Ground-state positivity for six Pauli strings on four qubits

Each site has a spin ½ with Pauli matrices X, Y, Z, and a string is a product of these. Without a trial state, bound ⟨O⟩ from below in every ground state, for
  (a) H = −Z₃ + 2X₁X₃ + 2X₁Z₃ − X₁X₄ + 2Z₂X₃ − 2Z₃Z₄
    O = Z₃Z₄
  (b) H = −Z₃ − X₁X₃ − 2X₁Z₃ − X₁X₄ − 2Z₂X₃ + 2Z₃Z₄
    O = −Z₃Z₄

Lower bounds are rounded down. Percentages come from the rounded numbers as printed.

(a) No operator A can lower a ground state's energy E₀, so ⟨A†[H, A]⟩ = ⟨A†(H − E₀)A⟩ ≥ 0. Write Re for the Hermitian part. Squares have nonnegative means in any state. Take
  A₁ = 3X₄ + iZ₃Y₄
    [H, A₁] = 4X₁Y₃Y₄ + 2X₁Z₃Z₄ + 4Z₂Y₃Y₄ − 12iZ₃Y₄ − 4X₄
    Re(A₁†[H, A₁]) = −24 − 4X₁X₃ + 2X₁X₄ − 4Z₂X₃ + 40Z₃Z₄
  A₂ = 5Y₃ − 2iX₃Z₄ − 2iX₁Z₃ − X₁Y₃X₄ − 2iZ₂Z₃
    A₂†A₂ = 38 − 20Z₃Z₄ + 20X₁X₃ − 10X₁X₄ + 20Z₂X₃ − 4X₃X₄ + 8X₁Z₂ − 4X₁Z₂X₃X₄
Let W = 5Re(A₁†[H, A₁]) + A₂†A₂, and compare it with O term by term:
operator | coefficient in W | in 180·O
Z₃Z₄ | 5·40 − 20 = 180 | 180
X₁X₃ | 5·(−4) + 20 = 0 | 0
X₁X₄ | 5·2 − 10 = 0 | 0
Z₂X₃ | 5·(−4) + 20 = 0 | 0
X₃X₄ | −4 | 0
X₁Z₂ | 8 | 0
X₁Z₂X₃X₄ | −4 | 0
1 | 5·(−24) + 38 = −82 | 0
So 180·O = W + 82 + 4X₃X₄ − 8X₁Z₂ + 4X₁Z₂X₃X₄. As ⟨W⟩ ≥ 0 and no string's mean exceeds 1 in size, ⟨O⟩ ≥ (82 − 4 − 8 − 4)/180 = 11/30 ≥ 0.3666.

Numerically (uncertified) the mean is 0.637, of which the bound proves 58%.

(b) Take
  A₁ = 2X₁X₄ − iX₁Z₃Y₄
    [H, A₁] = 2Y₃Y₄ − 2Z₃Z₄ + 4X₁Z₂Y₃Y₄ + 8iX₁Z₃Y₄ − 4X₁X₄
    Re(A₁†[H, A₁]) = −16 + 2X₁X₃ + 2X₁X₄ + 4Z₂X₃ − 20Z₃Z₄
  A₂ = 9X₃ − 4iY₃Z₄ − 2X₁ − 2X₁X₃X₄ − 4Z₂
    A₂†A₂ = 121 + 72Z₃Z₄ − 36X₁X₃ − 36X₁X₄ − 72Z₂X₃ + 8X₃X₄ + 16X₁Z₂ + 16X₁Z₂X₃X₄
Let W = 18Re(A₁†[H, A₁]) + A₂†A₂:
operator | in W | in 288·O
Z₃Z₄ | 18·(−20) + 72 = −288 | −288
X₁X₃ | 18·2 − 36 = 0 | 0
X₁X₄ | 18·2 − 36 = 0 | 0
Z₂X₃ | 18·4 − 72 = 0 | 0
X₃X₄ | 8 | 0
X₁Z₂ | 16 | 0
X₁Z₂X₃X₄ | 16 | 0
1 | 18·(−16) + 121 = −167 | 0
So 288·O = W + 167 − 8X₃X₄ − 16X₁Z₂ − 16X₁Z₂X₃X₄. Thus ⟨O⟩ ≥ (167 − 8 − 16 − 16)/288 = 127/288 ≥ 0.4409.

Numerically the mean is 0.725, of which the bound proves 61%.